Borromean windows of AABB and its parts, in hollow wells

Particles move in the three-dimensional continuum at zero total momentum, with H = Σkᵢpᵢ² + gΣxᵢⱼ v(rᵢⱼ), p = −i∇ and v(r) = −r exp(−r). Here k = ħ²/2m is 1/4 for A and 1 for B, and x is 0.4 for AA, 1 for AB and 0 for BB. Like particles are bosons. For AAB, ABB and AABB, numbered as written, bound the critical g above which H has negative spectrum. Which can be bound while none of their parts is?

Bounds are rounded outwards (lower ones down, upper ones up), which can only narrow a proved window. The table's ratios come from the printed bounds, and are also rounded outwards.

Counting nodes at zero energy shows that p² + gv first binds at g₀ ∈ [0.67668, 0.67669]. So a pair binds at g₀(kᵢ + kⱼ)/x, which is in [0.8458, 0.8459] for AA and [0.8458, 0.8459] for AB.
If the kinetic energy T is at least Σaᵢⱼpᵢⱼ², with each pᵢⱼ conjugate to rᵢⱼ, then H ≥ 0 for g ≤ g₀ min(a/x). The naive shares (kᵢ + kⱼ)/(number of bodies − 1) drop each pair's overall motion, and Hall and Post's (kᵢ + kⱼ)(mᵢ + mⱼ)/Σm do not. Better still, take a simplex with squared edges Dᵢⱼ, put (Dⱼₗ − Dᵢₗ)/2Dᵢⱼ of each spectator's pₗ into pᵢⱼ, match T whenever pᵢ = −pⱼ and the rest vanish, and tune D until a is nearly proportional to x. Shares and their equations are exact rationals, used unrounded, and decimals of a/x are rounded down. In the other direction, a trial state has negative energy above g = ⟨T⟩/⟨−Σxv⟩.

AAB. For AA and AB, the naive a/x = (5/8, 5/8) gives 0.4229, and Hall and Post's (10/9, 25/36) gives 0.4699. Edges D₁₂ = 25 and D₁₃ = 38 give p₁₂ = (p₁ − p₂)/2 and p₁₃ = (p₁ − p₃)/2 + (13/76)p₂. Matching needs
a₁₂ + 0.2164 a₁₃ ≈ 0.5
(1/4) a₁₂ + 1.4503 a₁₃ ≈ 1.25
so T ≈ 0.3256 p₁₂² + 0.8058 (p₁₃² + p₂₃²). Now a/x ≥ (0.8140, 0.8057), and nothing binds up to 0.5452. A Gaussian with ⟨r²⟩ ≈ (24.8, 35.2) has ⟨T⟩ ≤ 0.1329 and ⟨Σxv⟩ ≤ −0.1643, so its energy is negative from g = 0.8089.

ABB. For AB, the naive a/x = 5/8 gives 0.4229, and Hall and Post's 25/24 gives 0.7048. Edges D₁₂ = 34 and D₂₃ = 61 give p₁₂ = (p₁ − p₂)/2 + (27/68)p₃ and p₂₃ = (p₂ − p₃)/2. Matching needs
(4673/4624) a₁₂ + (1/4) a₂₃ = 5/4
(3721/2312) a₁₂ + a₂₃ = 2
so T = (2312/1875) (p₁₂² + p₁₃²) + (29/1875) p₂₃². Now a/x ≥ 1.233, and nothing binds up to 0.8343. A Gaussian with ⟨r²⟩ ≈ (32.5, 58.4) has ⟨T⟩ ≤ 0.1716 and ⟨Σxv⟩ ≤ −0.1390, so its energy is negative from g = 1.2346.

AABB. For AA and AB, the naive a/x = (5/12, 5/12) gives 0.2819, and Hall and Post's (1, 5/8) gives 0.4229. Edges D₁₂ = 32, D₁₃ = 61 and D₃₄ = 100 give p₁₂ = (p₁ − p₂)/2, p₁₃ = (p₁ − p₃)/2 + (29/122)p₂ + (39/122)p₄ and p₃₄ = (p₃ − p₄)/2. Matching needs
a₁₂ + 0.2752 a₁₃ ≈ 0.5
(1/4) a₁₂ + 1.5834 a₁₃ + (1/4) a₃₄ ≈ 1.25
2.6874 a₁₃ + a₃₄ ≈ 2
so T ≈ 0.2959 p₁₂² + 0.7416 (p₁₃² + p₁₄² + p₂₃² + p₂₄²) + 0.007015 p₃₄². Now a/x ≥ (0.7397, 0.7415), and nothing binds up to 0.5005. A Gaussian with ⟨r²⟩ ≈ (20.3, 35.3, 57.1) has ⟨T⟩ ≤ 0.2223 and ⟨Σxv⟩ ≤ −0.2983, so its energy is negative from g = 0.7453.

Sums of correlated Gaussians (their number and time in brackets) give upper bounds. A cluster also has negative spectrum once any part of it does, which gives the better upper bound 0.8459 for ABB (from AB). The last column is the critical g relative to the g at which one of the cluster's pairs first binds, so it is at most 1.
cluster | critical g ≥ | ≤, small basis | ≤, large basis | ratio
AAB | 0.5452 | 0.6571 (8, 0.2 s) | 0.6538 (32, 1.3 s) | [0.644, 0.773]
ABB | 0.8343 | 0.8626 (8, 0.1 s) | 0.8464 (32, 0.7 s) | [0.986, 1.000]
AABB | 0.5005 | 0.6139 (10, 0.6 s) | 0.6116 (48, 12 s) | [0.591, 0.724]
AAB is bound with no bound part for 0.6538 < g ≤ 0.8458. For ABB no window below the pair's 0.8458 is proved. AABB has negative spectrum before any pair does, but AAB is only excluded up to 0.5452, so which of them binds first is undecided.